Lehmann's bounds on three ¹Σg⁺ levels of He₂H₂⁴⁺ (line with spacings R, 2R and R, R = 1.5 bohr)

Two electrons move in the continuum around fixed nuclei: He(1), H(1), H(2) and He(2) lie on a line in that order, with spacings R, 2R and R, where R = 1.5. In atomic units Ĥ = h₁ + h₂ + 1/r₁₂, with h = −∇²/2 − 2/r_He(1) − 1/r_H(1) − 1/r_H(2) − 2/r_He(2). Energies omit the nuclear repulsion, 2·2/1.5 + 1/3 + 2·2/4.5 + 4/6 ≈ 4.556. The point group is D∞h, of whose rotations about the z axis only multiples of 45° are used to sort the states. In the sector ¹Σg⁺ (totally symmetric), the levels are E₀ ≤ E₁ ≤ …, with each multiplet counted once. Enclose the lowest few together.

Energy bounds are rounded outwards (lower ones and ρ down, upper ones up), and certified gaps are rounded up. Heights above E₀ and their percentages come from the printed bounds.

The states of h below −0.89 are counted by the eigenvalues above 1 of its Birman–Schwinger kernel. Expanding that in 2024 Sturmians, with a bound on the rest, shows that eigenvalue number 24 is at most 0.978, so there are only 23: 5×σg + 4×σu + 3×πu + 2×πg + δg + δu. Gaussian orbitals |i⟩ approximate those, and πg + 3×σg + 2×σu + 2×πu more allow for correlation. Bounds on their residuals prove h ≥ Σ eᵢ|i⟩⟨i| − 0.89(1 − P), where P projects on all 34. These are the main ones used below, with their radius about the centre of charge, their mean inverse distance from each kind of centre (which shows where they sit) and their e:

orbital | √⟨r²⟩ | ⟨1/r_He(1)⟩ | ⟨1/r_H(1)⟩ | e
1σg | 2.94 | 1.04 | 0.51 | −3.2738
1σu | 2.95 | 1.05 | 0.51 | −3.2712
2σg | 2.00 | 0.48 | 0.73 | −2.2346
2σu | 2.27 | 0.54 | 0.79 | −2.0399
3σg | 3.6 | 0.35 | 0.41 | −1.3965
3σu | 4.2 | 0.37 | 0.30 | −1.3096

Without repulsion a configuration has its bare energy, the sum of its e. A state with an electron outside P is only known to lie above −3.2738 − 0.89 = −4.1638, a ceiling on every bound from these orbitals. Bazley's projection restores part of the repulsion: by Cauchy–Schwarz, 1/r₁₂ is at least the operator that is (Q r₁₂ Q)⁻¹ on a set Q of configurations and 0 elsewhere, so that replacement lowers every level.

Alone in Q, a configuration is lifted by 1/⟨r₁₂⟩, which is less than its true ⟨1/r₁₂⟩, while the others stay at their bare energies. The lowest few are:

sector | configuration | bare | ⟨r₁₂⟩ | bare + 1/⟨r₁₂⟩ | ⟨1/r₁₂⟩
¹Σg⁺ | (1σg)² | −3.2738 − 3.2738 = −6.5476 | 3.408 | −6.25 | 0.688
¹Σg⁺ | (1σu)² | −3.2712 − 3.2712 = −6.5424 | 3.415 | −6.25 | 0.693
¹Σg⁺ | 1σg 2σg | −3.2738 − 2.2346 = −5.5084 | 3.134 | −5.19 | 0.502
¹Σg⁺ | 1σu 2σu | −3.2712 − 2.0399 = −5.3111 | 3.179 | −5.00 | 0.556
¹Σg⁺ | 1σg 3σg | −3.2738 − 1.3965 = −4.6703 | 4.128 | −4.43 | 0.366
¹Σg⁺ | 1σu 3σu | −3.2712 − 1.3096 = −4.5808 | 4.526 | −4.36 | 0.355
¹Σg⁺ | (2σg)² | −2.2346 − 2.2346 = −4.4692 | 2.521 | −4.07 | 0.556

That projection supplies a ρ ≤ Eₙ. Take the lowest n Ritz functions ψ of K correlated Gaussians, with upper bounds λ and residuals r = (Ĥ − λ)ψ. If their matrix of (Ĥ − x)(Ĥ − ρ) has k negative eigenvalues, then at least k levels lie between x and ρ, so Eₙ₋ₖ > x. That is Lehmann's bound. Even with half its kinetic energy, h is certified to stay above −6.9. So with T the electrons' kinetic energy and any s > 0, Ĥ + c ≥ (T + s)/2 for c = 13.8 + s/2. Dividing the product by Ĥ + c gives a weighted bound, in which (ρ + c)μ takes the place of ‖r‖² when x is near λ, for a certified μ ≥ 2⟨r|(T + s)⁻¹|r⟩. For comparison, "one by one" estimates the gap from applying that to single functions from the top down, each taking as its ρ the better of the result for the level above and Bazley's bound on it.

¹Σg⁺ has 8·9/2 (σg⊗σg) + 6·7/2 (σu⊗σu) + 5·6/2 (πu⊗πu) + 3·4/2 (πg⊗πg) + 1·2/2 (δg⊗δg) + 1·2/2 (δu⊗δu) = 80 configurations. With Q made from the lowest orbitals:

orbitals | size of Q | E₀ ≥ | E₁ ≥ | E₂ ≥ | E₃ ≥
1 | 1 | −6.5424 | −6.2543 | −5.5084 | −5.3111
2 | 2 | −6.3692 | −5.6652 | −5.5084 | −5.3111
3 | 4 | −6.3674 | −5.6590 | −5.3111 | −5.1672
4 | 6 | −6.3665 | −5.6497 | −5.2004 | −4.7706
8 | 8 | −6.3665 | −5.6459 | −5.2002 | −4.7698
11 | 18 | −6.3661 | −5.6303 | −5.1983 | −4.7499
23 | 36 | −6.3661 | −5.6221 | −5.1972 | −4.7420
29 | 54 | −6.3660 | −5.5976 | −5.1964 | −4.7377
34 | 80 | −6.3659 | −5.5705 | −5.1941 | −4.7192

Take n = 3, ρ = −4.72, s = 5 and c = 16.3. In brackets is each Ritz value's gap to its weighted lower bound, with both rounded outwards:

K | λ₀ | λ₁ | λ₂ | seconds
12 | −6.332 (0.634) | −5.454 (1.254) | −5.137 (1.398) | 0.2
24 | −6.3576 (0.0891) | −5.490 (0.355) | −5.174 (0.529) | 0.6
48 | −6.3627 (0.0199) | −5.502 (0.046) | −5.1856 (0.1044) | 1.4
96 | −6.3638 (0.0021) | −5.5033 (0.0065) | −5.1877 (0.0128) | 5.3
192 | −6.36394 (0.00018) | −5.50347 (0.00075) | −5.1879 (0.0012) | 25
384 | −6.363954 (0.000021) | −5.503492 (0.000083) | −5.18798 (0.00014) | 94

At K = 384, the certified gaps compare with the estimates from the matrix's diagonal alone:

level | ‖r‖²/(ρ − λ) | unweighted gap | μ(ρ + c)/(ρ − λ) | weighted gap | one by one
E₀ | 0.105/1.643954 ≈ 0.064 | 0.065 | 2.91×10⁻⁶·11.58/1.643954 ≈ 2.0×10⁻⁵ | 0.000021 | 3.7×10⁻⁵
E₁ | 0.0878/0.783492 ≈ 0.11 | 0.12 | 5.51×10⁻⁶·11.58/0.783492 ≈ 8.1×10⁻⁵ | 0.000083 | 0.00019
E₂ | 0.0837/0.46798 ≈ 0.18 | 0.18 | 5.23×10⁻⁶·11.58/0.46798 ≈ 0.00013 | 0.00014 | 0.00013

level | leading configurations (uncertified) | best enclosure | height above E₀
E₀ | (1σg)² 50%, (1σu)² 49% | [−6.363975, −6.363954] | —
E₁ | (1σu)² 44%, (1σg)² 44% | [−5.503575, −5.503492] | [0.860379, 0.860483] (±0.0060%)
E₂ | 1σg 2σg 63%, 1σu 2σu 33% | [−5.18812, −5.18798] | [1.175834, 1.175995] (±0.0068%)